Torsional levels of aminoacetonitrile

Let φ be the C–C–N–(lone pair) dihedral angle of aminoacetonitrile (SMILES N#CCN). In cm⁻¹, on 2π-periodic functions,

H = −(d/dφ)F(d/dφ) + V, F = 10.2 − 0.3 cos φ,
V = 815 + 256 cos φ − 187 cos 2φ + 375 cos 3φ − 4 cos 4φ − 7 cos 5φ.

V was fitted to MP2/def2-TZVPP energies along a relaxed scan (rms error 1 cm⁻¹), and F to the inverse reduced moment of inertia; the rounded numbers define H. Let E₀ < E₁ < … be the levels whose states are even in φ. Bound the ground level E₀ and the spacings above it, and find what they prove about the shape of aminoacetonitrile. All claims are about this model, not about experiment.

Bounds, including derived ones, the tabulated min U and any figure marked "at least", are rounded outwards (lower ones down, upper ones up). Percentages come from the printed numbers.

Between 0° and 180°, V peaks at 0° (1248.0) and 111° (1202.8). The well at 59° has V = 659.43 and V″ = 2924.4, so its harmonic quantum is √(2·10.045·2924.4) = 242.39 and its harmonic ground level 780.63. The well at 180° has V = 0.00 and V″ = 4268.0, so its harmonic quantum is √(2·10.500·4268.0) = 299.38 and its harmonic ground level 149.69.

For any S(φ), Barta's inequality with exp S gives E₀ ≥ min U, where U = V − (FS′)′ − FS′². A cosine series S makes U a polynomial in cos φ, whose minimum is checked by Sturm's theorem.

S = −8.1 cos φ gives U ≈ 480.4 + 178.3 cos φ + 150.0 cos 2φ + 370.1 cos 3φ − 4.0 cos 4φ − 7.0 cos 5φ, with the minima 94.1 at 67° and 85.0 at 180°.

S = −8.836 cos φ + 1.233 cos 2φ gives a U with the minima 144.419 at 84° and 144.345 at 169°.

S = −8.1963183 cos φ + 1.6641606 cos 2φ + 0.118607 cos 3φ gives a U with the minima 144.747694 at 154° and 144.747678 at 172°.

cosines in S | best min U found | distance to the upper bound 144.747833, relative to the zero-point energy 145 | time
1 | 85.0 | 41% | 70 ms
2 | 144.34 | 0.28% | 100 ms
3 | 144.74767 | 0.00011% | 200 ms

Excited levels need another argument. Keep cos mφ for m ≤ M. Within the omitted waves H ≥ 9.9m², and only the first 5 of them couple back, so a finite matrix bounds every level from below. That floor passes E₂ only from m ≈ √(773.8/9.9) = 8.8. The upper ends are Ritz values, and the results after this table use M = 24. Rows that would repeat the one above are left out.

M | E₀ | E₂ | time
4 | [21, 200] | [389, 982] | 8 ms
8 | [143.0, 146.3] | [768.5, 774.6] | 9 ms
12 | [144.743, 144.756] | [773.7583, 773.7604] | 10 ms
16 | [144.747829, 144.747842] | [773.759322, 773.759324] | 10 ms
20 | [144.747832, 144.747833] | [773.759322, 773.759323] | 20 ms

In this table Barta's bound with 3 cosines is passed at M = 16. The lowest harmonic level, 149.69, is too high by at least 4.9.

With E₁ in [680.1947, 680.1948], the spacing E₁ − E₀ is 535.44 to 535.45. The same truncation works in the other sector, where the bounds are subtracted before rounding. Among sin mφ, the lowest level is 279.10 to 279.11 above E₀. E₀ is about 1058.1 below the lowest peak, at 111°.

Which levels belong to the well at 59°? A Ritz vector's residual, over the certified distance to the neighbouring levels, bounds the error in any probability (Davis–Kahan), here by 8×10⁻⁶. The weights from 0° to 111°, with its symmetric images, are:

level | energy | weight
E₀ | [144.747832, 144.747833] | ≤ 0.001
E₁ | [680.1947, 680.1948] | ≤ 0.001
E₂ | [773.759322, 773.759323] | ≥ 0.999

So E₂ is the first of these levels to lie mostly in that range, and it is below the well's rim, 1202.8. That conformer of aminoacetonitrile is 629.01 to 629.02 cm⁻¹ above the ground level. Against the well at 180°, the minima alone would say 659.43, and the harmonic levels 630.94.

Gaps and ratios use the printed bounds unless stated. Intermediate decimals and uncertified values are each rounded from full precision, but the harmonic levels and the differences between wells use the printed ones.